Stretching zero-point energy of 4-methylpyrazole

Consider the 6 bonds to hydrogen of 4-methylpyrazole (SMILES Cc1cn[nH]c1), leaving out all other motion: 1 is C–H (1.100 Å, a = 1.94 Å⁻¹); 2 and 3 are C–H (1.103 Å, a = 1.95 Å⁻¹); 4 is C–H (1.091 Å, a = 1.9 Å⁻¹); 5 is N–H (1.013 Å, a = 2.12 Å⁻¹); 6 is C–H (1.089 Å, a = 1.9 Å⁻¹). With Δrᵢ a bond's extension and aᵢ its Morse parameter, let xᵢ = aᵢΔrᵢ ∈ ℝ, pᵢ = −i∂/∂xᵢ and yᵢ = 1 − exp(−xᵢ). Wilson's kinetic matrix and B3LYP/def2-SVP force constants, rounded and without couplings under 0.4%, give symmetric matrices g and f. In cm⁻¹, H = p·gp + y·fy, with

p·gp = 68.2p₁² + 68.9(p₂² + p₃²) + 65.5(p₄² + p₆²) + 80.6p₅² − 3.2(p₁p₂ + p₁p₃) − 3.1p₂p₃,
y·fy = 35500y₁² + 34500(y₂² + y₃²) + 39900y₄² + 41500y₅² + 40400y₆² + 360(y₁y₂ + y₁y₃) + 540y₂y₃.

Bound its lowest eigenvalue E. All claims are about this model, not about experiment.

Bounds, including any figure marked "at least", are rounded outwards (lower ones down, upper ones up); within lower bounds, ε and d·η/2 are rounded up, and the bonds' energies down. The percentages below come from the printed numbers.

Uncoupled, each bond would be a Morse oscillator with energy √(gᵢᵢfᵢᵢ) − gᵢᵢ/4, in all 1538.9384 + 2·1524.5435 + 1600.2418 + 1808.7568 + 1610.3395 = 9607.3635. Since |2gᵢⱼpᵢpⱼ| ≤ ε(gᵢᵢpᵢ² + gⱼⱼpⱼ²) for ε = |gᵢⱼ|/√(gᵢᵢgⱼⱼ), and likewise for f, paying for the cross terms leaves the shares (0.952, 0.953, 0.953, 1, 1, 1) of the gᵢᵢ and (0.988, 0.986, 0.986, 1, 1, 1) of the fᵢᵢ. So E ≥ 1492.81 + 2·1478.11 + 1600.24 + 1808.75 + 1610.33 = 9468.35, and with one quantum in bond 2 the next level is at least 12326.08.

Completing a square with any vector field F(x) gives p·gp ≥ div F − F·g⁻¹F. Take F = N(y − η) for a matrix N with diagonal d, so that div F = Σdᵢ(1 − yᵢ), and put η = f⁻¹d/2. What remains is a quadratic form, and

E ≥ tr N − d·η/2 whenever f − Nᵀg⁻¹N ⪰ 0.

For N = diag(1527.1, 1515.7, 1515.7, 1616.6, 1828.9, 1626.7) that matrix has the pivots 1270, 811, 1.72, 0.831, 0.308, 0.719, and E ≥ 9630.7 − 102.03. The choice N = √(gf) makes the matrix vanish. Its trace is half the sum of the harmonic frequencies 3037.8, 3105.8, 3133.5, 3233.2, 3253.4, 3657.8, which before their rounding is at least 9710.7719. It has d = (1555.67, 1541.43, 1541.43, 1616.62, 1828.91, 1626.71) and η = (0.0217, 0.0221, 0.0221, 0.0203, 0.0220, 0.0201), whose unrounded values give d·η/2 ≤ 103.7636.

From above, take the product of exp(−bᵢ(1 − mᵢ)xᵢ + bᵢyᵢ), with b = (22.82, 22.38, 22.38, 24.68, 22.69, 24.84) and means ⟨y⟩ = m = (0.0217, 0.0221, 0.0221, 0.0203, 0.022, 0.0201). Its energy is 4752.491 (kinetic) + 4751.612 (variances) + 103.876 (m·fm). Ritz's method multiplies it by polynomials in y. Each distance below is to the best opposite bound, 9607.015792 or 9607.015794, relative to the anharmonic correction 103.7636.

method | bound | distance | time
N diagonal | ≥ 9528.67 | 76% | 20 ms
N on bonds that meet (12 entries) | ≥ 9607.0083 | 0.0072% | 20 ms
N full (36 entries) | ≥ 9607.0083 | 0.0072% | 9 ms
degree 0 (1 function) | ≤ 9607.98 | 0.93% | 30 ms
degree 2 (28 functions) | ≤ 9607.031 | 0.015% | 30 ms
degree 4 (210 functions) | ≤ 9607.015819 | 2.6×10⁻⁵% | 50 ms
degree 6 (924 functions) | ≤ 9607.015794 | 1.9×10⁻⁶% | 60 ms

Temple's inequality, with the variance 0.001636 at degree 6 and the next level's bound 12326.08, gives E ≥ 9607.015792. That beats the full N. So 9607.015792 ≤ E ≤ 9607.015794 for 4-methylpyrazole, and the uncoupled value is too high by at least 0.34.

Forcing some entries of N to zero, and maximizing its trace again, shows what the 5 kinds of pair with the largest |NᵢⱼNⱼᵢ| are worth; the loss is the fall in the lower bound. Couplings are relative to the geometric mean of the diagonal, and the correlation of the y's is the Ritz state's.

pairs | bonds | in g | in f | correlation | loss
(1,2) (1,3) | C–H, C–H | −0.023 | 0.005 | −0.014 | 39
(2,3) | C–H, C–H | −0.022 | 0.008 | −0.015 | 22
(1,4) | C–H, C–H | 0 | 0 | 0.000 | <0.3
(1,5) | C–H, N–H | 0 | 0 | 0.000 | <0.3
(1,6) | C–H, C–H | 0 | 0 | 0.000 | <0.3

For other masses, recalculate the full N, and the Ritz value at degree 6 with b and m adapted to the new g. A deuteron on bond 1 makes g₁₁ = 36.75 and 9200.7219 ≤ E ≤ 9200.7305. A deuteron on bond 2 makes g₂₂ = 37.12 and 9204.4567 ≤ E ≤ 9204.4651. A deuteron on bond 4 makes g₄₄ = 35.33 and 9185.2280 ≤ E ≤ 9185.2355. A deuteron on bond 5 makes g₅₅ = 43.04 and 9123.9645 ≤ E ≤ 9123.9720. A deuteron on bond 6 makes g₆₆ = 35.33 and 9182.5464 ≤ E ≤ 9182.5539. In this model deuterium therefore prefers bond 5 (N–H), by at least 58 cm⁻¹.

Gaps and ratios use the printed bounds unless stated. Intermediate decimals and uncertified values are each rounded from full precision. The final lower bound is from Temple's inequality.